Weighted cluster bounds for the depleted Kondo model on the sawtooth chain at n = 1

Spin-½ electrons move on an infinite one-dimensional lattice with sites A and B in each cell. Each site i of kind B also has a localized spin ½, labelled i′. Each cell's bonds, with the far end's cell offset in brackets, are of two types:
  α (base): A–A(1)
  β (teeth): A–B, B–A(1)
Coordination numbers are 4 for A, and 2 for B.

  H = −Σ_bonds t T_ij + Σ_sites J_K S_i·S_i′,

with T_ij = Σ_σ (c†_iσ c_jσ + h.c.), n_i = n_i↑ + n_i↓ and S_i the spin at i. Here t = 1; J_K = 0 on A; J_K = −2 on B. There is n = 1 electron per site, and e is the ground-state energy per site. How well do clusters of 2 to 6 sites, and stars, bound e from below?

Bounds are rounded outwards (lower ones down, upper ones up), and levels are rounded down unless marked “about”. Unless stated otherwise, gaps and percentages come from the printed numbers.

Single bonds. Sharing each site's terms equally among its bonds writes H as a sum of two-site operators h.
  α, 1 per cell (1 = A, 2 = A): h = −T_12. With N = 0 to 4 electrons the lowest levels are 0, −1, −2, −1 and 0.
  β, 2 per cell (1 = A, 2 = B): h = −T_12 − S_2·S_2′. The levels are 0, −0.125 − 0.125√65 ≥ −1.1328, −2.0373, −0.125 − 0.125√65 ≥ −1.1328 and 0.
The minima add, so e ≥ [−2 + 2 × (−2.0373)]/2 = −3.0373.

Stars. Give each site its own terms and half of each of its bonds. Its neighbours then enter through a single orbital 2, with hopping ½√(Σt²).
  A: Σt² = 4 × 1², so h = −T_12, with lowest levels 0, −1, −2, −1 and 0 for N = 0 to 4.
  B: Σt² = 2 × 1², so h = −√0.5 T_12 − 2 S_1·S_1′, with lowest levels 0, −1, −1.5678, −1 and 0 for N = 0 to 4.
So e ≥ [−2.0000 − 1.5678]/2 = −1.7839.

Upper bounds come from trial states. Uncorrelated sites, filled at random so as to minimize just the on-site terms, have energy −0.25. A Fermi sea among frozen local spins (hardly any net spin) gives e ≤ −1.5574. Matrix-product states of bond dimension 16, 40 and 100 give e ≤ −1.5790, −1.5810 and −1.5813. A gap is the distance from a lower bound to −1.5813, relative to the energy −0.25 + 1.5813 = 1.3313 gained over the uncorrelated sites.

Anderson's clusters. Averaging a ground state over the lattice's symmetries keeps its energy and gives equivalent terms equal means. So if a cluster operator h has the same total coefficient, for each type of term, as one cell of H − μ Σ n_i, then 2e − 2μ = ⟨h⟩, which is at least the lowest level λ of h over all sectors of particle number and Sᶻ. Each bound has its own best μ, and a cluster's means refer to a mixture of the lowest states of h with the right density. The table gives the lower bound on e when each total is shared equally, and when the shares are optimized. Sites are named by position, so B1 is site B of cell 1.
row | sites | shape | bonds | largest sector | equal weights | optimized | gap | seconds
(a) | A0 B0 A1 | triangle | 1α 2β | 18 | −1.7462 | −1.7462 | 12% | <0.1
(b) | A0 B0 A1 B1 | triangle, one dangling site | 1α 3β | 104 | −1.8806 | −1.7334 | 11% | 0.2
(c) | A0 B0 A1 B1 A2 | two triangles | 2α 4β | 325 | −1.6551 | −1.6227 | 3.1% | 0.3
(d) | A0 B0 A1 B1 A2 B2 | two triangles, one dangling site | 2α 5β | 2136 | −1.7452 | −1.6209 | 3.0% | 5
With equal weights (b) and (d) each lose to some smaller cluster. Optimized, (c) with 5 sites beats every equal-weight row.

Number the sites as listed, from 1. Row (b) has bonds α 13, β 12 23 34. Its optimized weights, at μ = 0.82, round to
  h = −T_13 − 0.83 T_12 − 0.98 T_23 − 0.19 T_34 − 2 S_2·S_2′ − 0.48 n_1 − 0.34 n_3 − 0.86 n_2 + 0.04 n_4.
With 0, 1, 2, … electrons the lowest levels are about 0.00, −2.67, −5.00, −5.105, −5.107, −5.05, −4.66, −3.99, −3.28. The proved minimum gives e ≥ [−5.1068 + 0.82 × 2]/2 = −1.7334.

Row (c) has bonds α 13 35, β 12 23 34 45. In its certificate, at μ = 0.7, h is the sum over rows of the coefficient times the average of the operators.
operators | equal share | mean at equal shares (uncertified) | optimized coefficient, rounded
T_ij on β bonds, total −2:
  T_12, T_45 | 1/2 | 1.19 | −0.66
  T_23, T_34 | 1/2 | 0.77 | −1.34
n_i on A, total −0.7:
  n_1, n_5 | 2/3 | 0.89 | −0.4
  n_3 | 1/3 | 0.77 | −0.3
The terms that leave no choice add −(T_13 + T_35)/2 − 2(S_2·S_2′ + S_4·S_4′)/2 − 0.7(n_2 + n_4)/2.
The levels are about 0.00, −1.75, −3.37, −4.11, −4.647, −4.645, −4.641, −4.50, −4.34, −3.62, −2.80. The proved minimum gives e ≥ [−4.6473 + 0.7 × 2]/2 ≥ −1.6237. A separate certificate, not shown, has less rounded coefficients, and its own minimum over all particle numbers gives −1.6227. Equal weights let ⟨T_12⟩ exceed ⟨T_23⟩ by 0.42, and the optimum brings both to about 1.04.

Reweighting (c) gains 0.0324, or 44% of its gap at equal weights. By the unrounded bounds of separate runs, reweighting only T_ij gives 96% of that gain and only n_i gives 6%.

The gap 0.0414 of (c) splits among the terms of H by the difference of their uncertified means:
term | coefficient per site | mean in the bound | in the best trial state | part of the gap
T_ij on α bonds | −0.5 | 0.9224 | 0.7670 | 0.078
T_ij on β bonds | −1 | 1.0415 | 1.0891 | −0.048
S_i·S_i′ on B | −1 | 0.1200 | 0.1088 | 0.011

Result: −1.6209 ≤ e ≤ −1.5813, a gap of 3.0%. The lower bound comes from row (d), by a separate certificate that is not shown. The best mean-field energy found, −1.5574, is too high by 0.0239 to 0.0635.